The best order of 6 unequal inverse-square repellers in a linear harmonic trap

6 classical particles move on the x axis: 2 of kind A (charge q = 1, trap energy 0.5x²), 2 of kind B (charge q = 1, trap energy x²), 1 of kind C (charge q = 2, trap energy 2x²) and 1 of kind D (charge q = 3, trap energy 0.5x²). A pair at distance r adds qq′/r². Find the order in the ground state, and enclose its energy E₀.

Bounds, including the cost of other orders, are rounded outwards (lower ones down, upper ones up), and the closest rival's energy down and its slack up. Percentages come from the printed bounds.

Clusters first. Write each trap energy as kx²/2. The k total 11, so Lagrange's identity bounds the trap energy below by Σ_pairs kk′r²/22, and each pair can be minimized alone.
pair | number | energy | best r | minimum
AA | 1 | (1/22)r² + 1/r² | 2.166 | 0.4264
AB | 4 | (1/11)r² + 1/r² | 1.821 | 0.6030
AC | 2 | (2/11)r² + 2/r² | 1.821 | 1.2060
AD | 2 | (1/22)r² + 3/r² | 2.85 | 0.7385
BB | 1 | (2/11)r² + 1/r² | 1.531 | 0.8528
BC | 2 | (4/11)r² + 2/r² | 1.531 | 1.7056
BD | 2 | (1/11)r² + 3/r² | 2.397 | 1.0445
CD | 1 | (2/11)r² + 6/r² | 2.397 | 2.0889
So E₀ ≥ 15.16. The sum of a triple's three such pair energies has the minimum (certified as below) ABA 1.809 (×2), ACA 3.045 (×1), AAD 2.199 (×1), ABB 2.385 (×2), ACB 3.908 (×4), ABD 2.545 (×4), ACD 4.223 (×2), BCB 4.973 (×1), BBD 3.277 (×1), BCD 5.253 (×2). Each pair lies in 4 triples, and dividing the total by 4 gives E₀ ≥ 16.66. The 15 clusters of 4, divided by 6, give 18.31. The 6 clusters of 5, divided by 4, give 19.80.

In a fixed order each pair energy is convex in x′ − x, so it lies above its tangent at trial positions, a constant force 2qq′/r³. The particles then decouple. With G the net force on one from the others, minimizing kx²/2 − Gx gives E ≥ E_trial − Σ (kx − G)²/(2k) for that whole order. Take AABCBD at −2.65, −1.66, −0.78, 0.18, 1.21, 2.72. For each later particle, a row gives the distance, the pair energy and the force on that particle.
A₁ | 0.99, 1.02, 2.061 | 1.87, 0.286, 0.306 | 2.83, 0.25, 0.176 | 3.86, 0.067, 0.035 | 5.37, 0.104, 0.039
A₂ | 0.88, 1.291, 2.935 | 1.84, 0.591, 0.642 | 2.87, 0.121, 0.085 | 4.38, 0.156, 0.071
B₃ | 0.96, 2.17, 4.521 | 1.99, 0.253, 0.254 | 3.5, 0.245, 0.14
C₄ | 1.03, 1.885, 3.661 | 2.54, 0.93, 0.732
B₅ | 1.51, 1.316, 1.743
particle | G | kx | slack
A₁ | −2.617 | −2.65 | 0.00054
A₂ | −1.672 | −1.66 | 7.2×10⁻⁵
B₃ | −1.674 | −1.56 | 0.0032
C₄ | 0.946 | 0.72 | 0.0064
B₅ | 2.292 | 2.42 | 0.0041
D₆ | 2.725 | 2.72 | 1.3×10⁻⁵
The rows' pair energies sum to 1.727 + 2.159 + 2.668 + 2.815 + 1.316, and the trap adds 10.726. The minimum for AABCBD is therefore in [21.396, 21.412].

trial for AABCBD | lower | upper | gap/E₀
equal spacing 1.1 from −2.95, matched to the equilibrium | 10 | 23 | 61%
equilibrium rounded to 0.1 | 20.59 | 21.46 | 4.1%
equilibrium rounded to 0.01 | 21.396 | 21.412 | 0.075%
equilibrium rounded to 0.001 | 21.409945 | 21.409992 | 0.00022%
Measured from the final upper bound, the cluster bounds leave 29%, 22%, 14% and 7.5%.

The closest rival, AACBBD, taken at −2.59, −1.59, −0.51, 0.45, 1.27, 2.76, has the unbalanced forces 0.0004, 0.021, 0.086, −0.186, 0.103, −0.004, so it can't go below its energy less its slack, 21.5038 − 0.0125 = 21.4913. Certifying all 90 orders (up to reflection) at their equilibria, in interval arithmetic, took 0.1 s. The table has the lowest 14 and the highest two.
rank | order | spacings | E, at least
1 | AABCBD | 0.99, 0.88, 0.97, 1.02, 1.51 | 21.409988
2 | AACBBD | 1.00, 1.08, 0.95, 0.83, 1.49 | 21.5032
3 | ABCBAD | 1.05, 1.01, 0.97, 0.88, 1.43 | 21.513
4 | ABBCAD | 1.03, 0.82, 0.95, 1.09, 1.45 | 21.622
5 | AABBCD | 0.98, 0.86, 0.78, 0.95, 1.78 | 21.884
6 | ACBBAD | 1.28, 0.95, 0.78, 0.87, 1.42 | 21.937
7 | ABACBD | 1.01, 0.79, 0.95, 1.01, 1.51 | 22.377
8 | ABCABD | 1.04, 1.00, 0.95, 0.80, 1.47 | 22.41
9 | ACBABD | 1.27, 0.94, 0.77, 0.79, 1.46 | 22.87
10 | ABABCD | 1.01, 0.78, 0.77, 0.94, 1.77 | 22.88
11 | ACABBD | 1.26, 0.93, 0.75, 0.80, 1.47 | 23.07
12 | BACBAD | 0.85, 0.99, 0.96, 0.88, 1.42 | 23.11
13 | ABBACD | 1.02, 0.79, 0.75, 0.93, 1.76 | 23.14
14 | BABCAD | 0.83, 0.81, 0.94, 1.08, 1.45 | 23.25
89 | BBAADC | 0.81, 0.71, 0.71, 0.98, 1.18 | 33.78
90 | BBADAC | 0.81, 0.71, 0.97, 0.98, 0.89 | 33.97
The first equilibrium's energy is at most 21.409989. So 21.409988 ≤ E₀ ≤ 21.409989, and the ground state is AABCBD. Any inequivalent order costs at least 0.093 more, about 0.43% of E₀.